Building a superpotential for a Coulomb potential with a Gaussian core in two dimensions, one function at a time

In the continuum in two dimensions, H = −½∇² + V(r) in atomic units, with V(r) = −1/r + 10e^(−0.25r²). Bound the lowest level E with m = 0 and with |m| = 1 by factorizing H. Errors are relative to the binding energy.

Bounds are rounded outwards (lower ones down, upper ones up). Errors come from the printed numbers, unless stated otherwise.

For m = 0 and any φ(r), let A = d/dr − 1/(2r) + φ. On reduced radial functions H = ½A†A + L, where L = V + ½(φ′ + φ/r − φ²), so E ≥ inf L (Barta), as A†A ≥ 0. If the solution of Au = 0 has a finite norm and energy, it gives the upper bound ⟨L⟩. Maximizing inf L is a convex problem. Of 27 candidate terms, each step adds the one that does best and can be rounded and proved in interval arithmetic, with near ties going to the shorter formula. A few of the others, picked by rank, are compared with it, using unrounded and uncertified optima. The tables give each step's bounds, L at a few radii, and the time to round and prove the lower bound. Errors are measured from the middle of the node count's interval.

1. Alone, 1/√r leaves an error of 115%. Using e^(−0.5r) instead would make it 1.1 times as large, and using 1/(2 + r) instead would make it 2.1 times as large. With φ = 0.64/√r, L = 0.16/r^(3/2) − 1.2048/r + 10e^(−0.25r²) ≥ −0.208, tightest at r ≈ 5.0. Here u = √r exp(−1.28√r).
2. Adding r e^(−0.5r) removes 77% of the error. That gain would be 63% as large with r e^(−0.04r²), 21% with 1/(10 + r) and 13% with 1/r. With φ = 1.3/√r − 1.6r e^(−0.5r), L = 0.325/r^(3/2) − 1.845/r − 1.6e^(−0.5r) + 2.08√r e^(−0.5r) + 0.4r e^(−0.5r) − 1.28r²e^(−r) + 10e^(−0.25r²) ≥ −0.1224, tightest at r ≈ 4.9 and 11. Here u = √r exp(−2.6√r − 6.4e^(−0.5r) − 3.2r e^(−0.5r)).
3. Adding r e^(−0.04r²) removes 64% of the error. That gain would be 25% as large with r e^(−0.2r), 12% with 1/(5 + r) and under 1% with a constant. With φ = 1.2/√r − 2.9r e^(−0.5r) + 0.274r e^(−0.04r²), L = 0.3/r^(3/2) − 1.72/r + 0.274e^(−0.04r²) − 0.3288√r e^(−0.04r²) − 0.01096r²e^(−0.04r²) − 2.9e^(−0.5r) + 3.48√r e^(−0.5r) + 0.725r e^(−0.5r) − 0.037538r²e^(−0.08r²) + 0.7946r²e^(−0.02r(25 + 2r)) − 4.205r²e^(−r) + 10e^(−0.25r²) ≥ −0.106, tightest at r ≈ 4.9 and 8.1.

A validated node count gives −0.09696 < E < −0.09695.
step | lower | error | upper | error | L(4) | L(5.7) | L(7.9) | L(11) | L(20) | time
1 | −0.208 | 115% | 3.26 | 3460% | −0.098 | −0.197 | −0.145 | −0.105 | −0.058 | 10 ms
2 | −0.1224 | 26% | 0.037 | 138% | −0.0496 | −0.1094 | −0.1059 | −0.1218 | −0.0879 | 40 ms
3 | −0.106 | 9.3% | −0.0840 | 13% | −0.0542 | −0.1019 | −0.1059 | −0.1028 | −0.0814 | 70 ms

Refitting without one term multiplies the final unrounded error by ∞ (1/√r), 6.5 (r e^(−0.5r)) and 2.9 (r e^(−0.04r²)). At step 3 the dual optimum (uncertified), the lowest-energy distribution that these terms can't rule out, puts probabilities 0.0057, 0.3575 and 0.6368 at r ≈ 0.0657, 4.84 and 7.77. Its ⟨r⟩ ≈ 6.68 and ⟨V⟩ ≈ −0.175 compare with the true 8.29 and −0.123.

For |m| = 1, L = V + ½(φ′ + 3φ/r − φ²).

1. Alone, 1/√r leaves an error of 74%. Using 1/(5 + r) instead would make it 1.1 times as large, and using 1/r instead would make it 1.2 times as large. With φ = 0.5/√r, L = 0.625/r^(3/2) − 1.125/r + 10e^(−0.25r²) ≥ −0.1522, tightest at r ≈ 5.3. Here u = r^(3/2) exp(−√r).
2. Adding r e^(−0.5r) removes 70% of the error. That gain would be 86% as large with 1/(2 + r). With φ = 1.4/√r − 1.2r e^(−0.5r), L = 1.75/r^(3/2) − 1.98/r − 2.4e^(−0.5r) + 1.68√r e^(−0.5r) + 0.3r e^(−0.5r) − 0.72r²e^(−r) + 10e^(−0.25r²) ≥ −0.1072, tightest at r ≈ 5.1 and 11. Here u = r^(3/2) exp(−2.8√r − 4.8e^(−0.5r) − 2.4r e^(−0.5r)).
3. Adding r e^(−0.04r²) removes 72% of the error. That gain would be 62% as large with e^(−0.5r). With φ = 1.44/√r − 3.3r e^(−0.5r) + 0.366r e^(−0.04r²), L = 1.8/r^(3/2) − 2.0368/r + 0.732e^(−0.04r²) − 0.52704√r e^(−0.04r²) − 0.01464r²e^(−0.04r²) − 6.6e^(−0.5r) + 4.752√r e^(−0.5r) + 0.825r e^(−0.5r) − 0.066978r²e^(−0.08r²) + 1.2078r²e^(−0.02r(25 + 2r)) − 5.445r²e^(−r) + 10e^(−0.25r²) ≥ −0.0931, tightest at r ≈ 4.6, 8.1 and 14.

A validated node count gives −0.08763 < E < −0.08762.
step | lower | error | upper | error | L(4) | L(5.9) | L(8.3) | L(12) | L(20) | time
1 | −0.1522 | 74% | 0.017 | 119% | −0.0200 | −0.1454 | −0.1094 | −0.0787 | −0.0493 | 10 ms
2 | −0.1072 | 22% | −0.0037 | 96% | −0.0118 | −0.0999 | −0.1000 | −0.1061 | −0.0789 | 40 ms
3 | −0.0931 | 6.2% | −0.0855 | 2.4% | −0.0693 | −0.0837 | −0.0930 | −0.0911 | −0.0803 | 60 ms

At step 3 the dual optimum (uncertified), the lowest-energy distribution that these terms can't rule out, puts probabilities 0.185, 0.689 and 0.126 at r ≈ 4.61, 8.13 and 14.0. Its ⟨r⟩ ≈ 8.22 and ⟨V⟩ ≈ −0.125 compare with the true 8.70 and −0.119.

These factorizations alone put the excitation energy below 0.021.